Zero-range trimers of two identical ¹⁷⁴Yb bosons and one ⁸⁷Rb atom

Two identical ¹⁷⁴Yb bosons and one ⁸⁷Rb atom are at rest in the continuum, with orbital angular momentum L = 0. Units are such that ħ²/2m = 1/2 and 1. The ¹⁷⁴Yb–⁸⁷Rb pairs alone have zero-range s-wave forces, which act only while the third particle's wave number q is below Λ = 1. The scattering length is a = −50, −100, −1000, ∞, 5000, 200 or 20. Enclose the trimers' energies E = −B.

Bounds and ranges are rounded outwards (lower ends down, upper ends up), with λ rounded up. Percentage excesses and successive ratios come from the printed bounds.

Counting levels. Below the dimer threshold, the number of levels under −B equals the number of eigenvalues above 1 of the Skorniakov–Ter-Martirosian kernel K(q, q′) on 0 < q < Λ (Birman–Schwinger). With k = ħ²/2m, a pair ij and its spectator l have kinetic energy κp² + νq², where κ = kᵢ + kⱼ and ν = kₗ + kᵢkⱼ/κ, and d(q) is the pair's inverse scattering amplitude. Passing a particle k from a pair κ to a pair κ′ contributes w/(π sin φ) times the Legendre function Q₀(z) = artanh(1/z), where sin φ = k/√(κκ′) and w counts the exchanges:
¹⁷⁴Yb–⁸⁷Rb has κ = 3/2 and ν = 5/6, so d(q) = √((5/9)q² + (2/3)B) − 1/a;
w = 1 and sin φ ≈ 0.6667 give K ≈ 0.4775 Q₀[((3/2)q² + (3/2)q′² + B)/(2qq′)]/√(d(q) d(q′)).
These decimals are rounded, and everything is calculated from the unrounded κ, ν and sin φ.

Scale invariance. At B = 1/a = 0 and without the cut-off, K multiplies q^(is − 1/2) by 2w sinh(φs)/[s sin 2φ cosh(πs/2)]. At s = 0 and φ ≈ 0.72973 this becomes 2wφ/sin 2φ, which is at most λ = 1.469. It falls to 1 at s₀ ∈ [0.62384, 0.62385], so when every a is infinite there is an Efimov tower, with energy ratios tending to exp(2π/s₀) ≈ 2.37×10⁴. Since Q₀ is positive and falls as B grows, Schur's test rules out levels below −B if d(q) ≥ λq√(ν/κ) for all q < Λ. Take a = ∞. The worst q is Λ, so B ≤ κ(λΛ√(ν/κ) + 1/a)² − νΛ² ≤ 0.965.

Sharper tests. A trace of K² or K⁴ below 1 also excludes levels. For two-sided bounds, K is interpolated at n Gauss points on each of about 9 panels (more at shallower depths). Analyticity bounds the error in the Hilbert–Schmidt norm by a δ ∝ 3⁻ⁿ, and no eigenvalue moves by more. For the lowest level:
test | B ≥ | B ≤ | its excess over the best lower bound | time
Schur's test | – | 0.965 | 1.1×10⁵% | <0.01 s
tr K² < 1 | – | 0.00244 | 173% | 0.04 s
tr K⁴ < 1 | – | 0.00102 | 14% | 0.06 s
n = 7, δ ≈ 0.15 | – | 0.00835 | 835% | 0.2 s
n = 10, δ ≈ 0.0055 | 0.00080 | 0.00099 | 11% | 0.07 s
n = 14, δ ≈ 6.8×10⁻⁵ | 0.0008915 | 0.0008939 | 0.14% | 0.1 s
n = 19, δ ≈ 2.8×10⁻⁷ | 0.000892692 | 0.000892709 | 0.0019% | 0.2 s
At that level K's largest eigenvalues in size are about 1.000, 0.439, 0.179, 0.075 and 0.033; all but the 1 are slack in the traces. As the depth below threshold shrinks, the three highest eigenvalues rise (uncertified; the trace runs over all, unrounded):
depth | first | second | third | tr K²
0.09 | 0.4897 | 0.0802 | 0.0145 | 0.2465
0.009 | 0.7985 | 0.2474 | 0.0758 | 0.7052
0.0009 | 0.9994 | 0.4378 | 0.1784 | 1.229
9×10⁻⁵ | 1.127 | 0.6113 | 0.3001 | 1.764
9×10⁻⁶ | 1.211 | 0.7567 | 0.4243 | 2.300
9×10⁻⁸ | 1.309 | 0.9693 | 0.6485 | 3.373
9×10⁻¹⁰ | 1.361 | 1.106 | 0.8255 | 4.445

The spectrum, with n = 19 (14 for the last column) and up to five levels. Depths are measured from the threshold.
a | threshold B | depths of the levels | any other is shallower than
−50 | 0 | none found | 8×10⁻¹²
−100 | 0 | none found | 8×10⁻¹²
−1000 | 0 | [0.0007723, 0.0007725] | 8×10⁻¹²
∞ | 0 | [0.00089269, 0.00089271]; [3.7699×10⁻⁸, 3.7703×10⁻⁸] | 8×10⁻¹²
5000 | 6.000×10⁻⁸ | [0.0009173, 0.0009174]; [2.314×10⁻⁷, 2.315×10⁻⁷] | 8×10⁻¹²
200 | 3.750×10⁻⁵ | [0.001534, 0.001535]; [4.053×10⁻⁶, 4.055×10⁻⁶] | 4×10⁻⁹
20 | 0.003750 | [0.008500, 0.008501] | 4×10⁻⁷
At a = ∞ successive ratios lie in [23676, 23680], against the limit of about 2.37×10⁴. At a = −1000 the trimer is Borromean, as no pair binds.